How much do the electrons of Xe¹⁰⁺ repel?

Xe¹⁰⁺ (ruthenium-like xenon) has 44 electrons and a fixed nucleus, with H = Σᵢ(−½∇ᵢ² − 54/rᵢ) + W (continuum, nonrelativistic, atomic units), where W sums 1/rᵢⱼ over 946 pairs. Bound ⟨W⟩ and ⟨Σ1/rᵢ⟩ in an exact ground state, of energy E.

Bounds are rounded outwards (lower ones down, upper ones up). The gap and percentages come from the printed numbers.

The Hartree–Fock determinant [Kr] 4d⁸ ³F gives E ≤ −7203. So for any number t, a lower bound L on H + tW gives, in the ground state, t⟨W⟩ ≥ L − E ≥ L + 7203. Smearing the 44 electrons to Gaussians of width s lowers their repulsion, and their difference from a screening charge (charges q shaped like exp(−r²/a²)) has a positive Coulomb energy. Dropping that square gives Onsager's inequality W ≥ Σᵢu(rᵢ) − D, with u(r) = maxₛ[Σq erf(r/√(a² + s²))/r − 1/(√(2π)s)] and D = ΣΣqq′/√(π(a² + a′²)). That leaves independent electrons, whose lowest levels we add up. At t = 0, (q, a) = (1.8, 0.028), (6, 0.081), (16.7, 0.22), (19.4, 0.64) gives D ≤ 2546.52 (the unrounded sum of self-energies near 46.2, 177, 506, 235 and cross terms near 142, 153, 61.5, 482, 204, 540). At a few radii, with one term for each Gaussian and the smeared electron's self-energy last, adding the terms as rounded:

r | best s | u(r) | screened charge 54 − ru
0.02 | 0.020 | 53 + 80 + 85 + 34 − 20 = 232 | 49.4
0.05 | 0.029 | 33.1 + 70.7 + 83.5 + 34.1 − 13.8 = 207.6 | 43.6
0.1 | 0.045 | 17.9 + 52.4 + 78.7 + 33.8 − 8.9 = 173.9 | 36.6
0.2 | 0.074 | 9.0 + 29.7 + 64.9 + 32.9 − 5.4 = 131.1 | 27.8
0.5 | 0.17 | 3.60 + 12.00 + 33.03 + 27.72 − 2.35 = 74.00 | 17.0
1 | 0.35 | 1.80 + 6.00 + 16.69 + 18.38 − 1.14 = 41.73 | 12.3
2 | 0.83 | 0.90 + 3.00 + 8.34 + 9.63 − 0.48 = 21.39 | 11.2

Lower bounds on the filled levels of −½∇² − 54/r + u are 1s² −1232.87, 2s² −195.53, 2p⁶ −185.47, 3s² −46.23, 3p⁶ −41.80, 3d¹⁰ −33.34, 4s² −13.77, 4p⁶ −12.11, 4d⁸ −9.15, so E ≥ −4819.68 − 2546.52 ≥ −7367. That gap, 164 or 2.3% of the upper bound's size, gets divided by t, so t can't be small, while a large t distorts the atom.

The ground state's kinetic energy is |E| (virial theorem), so rescaling it gives the sharper 2|E| − t⟨W⟩ ≤ 2√(|E||L|). As |E| − √(|E||L|) grows with |E| here, 7203 may stand for |E|. The table shows both versions.

t | L | ⟨W⟩, plain | ⟨W⟩, rescaled
−1 | −10206 | ≤ 3003 | ≤ 2743
−0.95 | −10041 | ≤ 2988 | ≤ 2740
−0.7 | −9249 | ≤ 2923 | ≤ 2741
−0.5 | −8659 | ≤ 2912 | ≤ 2779
−0.3 | −8110 | ≤ 3024 | ≤ 2934
−0.2 | −7851 | ≤ 3240 | ≤ 3171
−0.1 | −7604 | ≤ 4010 | ≤ 3956
0.1 | −7142 | ≥ 610 | ≥ 611
0.2 | −6929 | ≥ 1370 | ≥ 1383
0.3 | −6731 | ≥ 1573 | ≥ 1599
0.5 | −6390 | ≥ 1626 | ≥ 1674
0.7 | −6113 | ≥ 1557 | ≥ 1620
1 | −5775 | ≥ 1428 | ≥ 1506

At t = −0.95, with u and D multiplied by 0.05, (q, a) = (1.6, 0.026), (5.6, 0.072), (16, 0.16), (20.8, 0.37) gives 0.05D ≤ 179.30 (the unrounded sum of self-energies near 1.96, 8.69, 31.9, 23.3 and cross terms near 6.60, 8.91, 5.06, 28.8, 17.4, 46.6) and, per electron, the lower bounds 1s² −1444.08, 2s² −353.93, 2p⁶ −353.27, 3s² −154.72, 3p⁶ −154.36, 3d¹⁰ −153.70, 4s² −86.15, 4p⁶ −85.96, 4d⁸ −85.61, so H + tW ≥ −9861.18 − 179.30 ≥ −10041. Hence ⟨W⟩ ≤ 2(7203 − √(7203 × 10041))/(−0.95) ≤ 2740.

At t = 0.5, with u and D multiplied by 1.5, (q, a) = (2, 0.03), (7.1, 0.094), (17.9, 0.3), (10.3, 1.1) gives 1.5D ≤ 2643.83 (the unrounded sum of self-energies near 79.8, 321, 639, 57.7 and cross terms near 244, 201, 31.7, 684, 112, 274) and, per electron, the lower bounds 1s² −1172.37, 2s² −155.17, 2p⁶ −142.03, 3s² −22.48, 3p⁶ −17.52, 3d¹⁰ −8.25, 4s² −1.61, 4p⁶ −0.43, 8 at the edge of the continuum −0.01, so H + tW ≥ −3745.72 − 2643.83 ≥ −6390. Hence ⟨W⟩ ≥ 2(7203 − √(7203 × 6390))/0.5 ≥ 1674.

So 1674 ≤ ⟨W⟩ ≤ 2740, around the determinant's 2413. The width is 44% of that value and 6.5 times the energy gap, and rescaling removed 17% of the plain interval. The virial theorem also gives 54⟨Σ1/rᵢ⟩ = ⟨W⟩ + 2|E|, so ⟨Σ1/rᵢ⟩ is between (1674 + 14406)/54 ≥ 297 and (2740 + 14734)/54 ≤ 324. The determinant has 2 × 53.5 + 2 × 12.3 + 6 × 12.3 + 2 × 4.5 + 6 × 4.4 + 10 × 4.3 + 2 × 1.9 + 6 × 1.8 + 8 × 1.6 ≈ 311, subshell by subshell. The ratio of repulsion to nuclear attraction, ⟨W⟩/(⟨W⟩ + 2|E|), lies between 0.102 and 0.160.